Closed-walk bounds for the Γ-matrix Kitaev model on a bond-depleted triangular lattice, K = (2, 2, 3, 1)

Spins 3/2, each with five anticommuting Hermitian matrices Γ that square to 1, sit on an infinite triangular lattice with 4/15 of its bonds removed. Its 2D cell has five sites (A1, A2, B, C1, C2), and B(1,0) is B shifted by (1,0) cells. Each cell's eleven bonds form four symmetry classes:
class 1, K₁ = 2: A1–B, A1–B(1,0), A2–B, A2–B(1,0) (making one-dimensional strands)
class 2, K₂ = 2: A1–C1, A1–C1(1,0), A2–C2(0,−1), A2–C2(1,−1) (making chains)
class 3, K₃ = 3: C1–C2, C1–C2(−1,0) (making chains)
class 4, K₄ = 1: A1–A2 (making dimers)
A site uses a different Γ for each of its bonds in H = Σ K ΓᵢΓⱼ. Bound the ground-state energy per site, e, without assuming a flux sector.

Bounds are rounded outwards (lower ones down, upper ones up), and any percentage after “over” down. Gaps come from the printed bounds.

Kitaev's mapping turns H into free Majorana fermions with conserved bond signs uᵢⱼ = −uⱼᵢ = ±1. For the best signs, e = −⟨|ε|⟩/2, averaged over the eigenvalues ε of Mᵢⱼ = iKuᵢⱼ. Row sums show |ε| ≤ 10. The moments μₙ = ⟨εⁿ⟩ count closed walks, and odd loops cancel against their reverses. Let w₁, w₂, w₃ be the mean product of iu around these loops, from −1 (π flux) to 1:
w₁: A1–C1–C2–C1(1,0), two squares a cell
w₂: A1–B(1,0)–A1(1,0)–C1(1,0), two squares a cell
w₃: A1–B–A2–B(1,0), one square a cell
With ΣK² = 17 at A1, 16 at B and 26 at C1,
  μ₂ = 102/5
  μ₄ = 758 + (576/5)w₁ + (256/5)w₂ + (128/5)w₃
  μ₆ = 169194/5 + (59616/5)w₁ + 4608w₂ + (9408/5)w₃ + (14016/5)v
where −1 ≤ v ≤ 1 averages the 13 further loops a cell that 6 steps can trace.

Cauchy–Schwarz gives e ≥ −√μ₂/2 ≥ −2.2584. An even polynomial that touches t = |ε| from above at 3 and 6 uses more:
  32076 + 6075t² − 108t⁴ + t⁶ − 26244t = (t − 3)²(t − 6)²(99 + 18t + t²) ≥ 0.
Averaging gives 26244⟨|ε|⟩ ≤ 539904/5 − (2592/5)w₁ − (4608/5)w₂ − (4416/5)w₃ + (14016/5)v, which is at most 565536/5, at w₁ = −1, w₂ = −1, w₃ = −1 and v = 1. So e ≥ −23564/10935 > −2.1550.

For a trial sector, take u = 1 along each bond as listed, but −1 on A2–B(1,0), A1–C1(1,0), C1–C2(−1,0), A2(0,1)–B(1,1), A1(0,1)–C1(1,1) and C1(0,1)–C2(0,1), repeated by (2,0) and (1,−1). Then w₁ = −1, w₂ = −1 and w₃ = −1, and this sector has μ₄ = 566 and μ₆ = 90762/5. Hölder's inequality gives e ≤ −√(μ₂³/μ₄)/2 ≤ −1.9364, and polynomials under |ε| of degree 8 and 60 give −2.0874 and −2.1329. An uncertified band sum is −2.1330.

Any even polynomial above |ε| on [0, 10] bounds e from below once every loop is given its worst flux. A linear program picks one of each degree, and Sturm's theorem checks it. The last two columns describe the uncertified optimum, and like the gap they use the loop relations.
degree | loop types | e ≥ | with loop relations | relative gap to −2.1329 | touches at t | w₁, w₂, w₃
2 | 0 | −2.2584 | −2.2584 | 5.9% | 4.5 | –
4 | 3 | −2.2175 | −2.2175 | 4.0% | 4.3, 10.0 | −1, −1, −1
6 | 8 | −2.1544 | −2.1530 | 0.94% | 3.1, 5.9 | −1, −1, −1
8 | 30 | −2.1544 | −2.1500 | 0.80% | 3.0, 5.8, 10.0 | −1, −1, −1
10 | 118 | −2.1544 | −2.1405 | 0.36% | 2.6, 4.9, 6.5 | −0.99, −0.99, −0.99
The 3518 loop relations at degree 10 are among the linear inequalities that follow when two loops' signs fix that of a third.

The best lower bound is the table's entry for degree 10 with loop relations, from a separate polynomial that isn't printed. So −2.1405 ≤ e ≤ −2.1329. At degree 10 with the loop relations, w₁ ≥ −0.85 would force e ≥ −2.1324, so over 92% of those squares have π flux; and w₂ ≥ −0.85 would force e ≥ −2.1324, so over 92% of those squares have π flux; and w₃ ≥ −0.76 would force e ≥ −2.1325, so over 88% of those squares have π flux.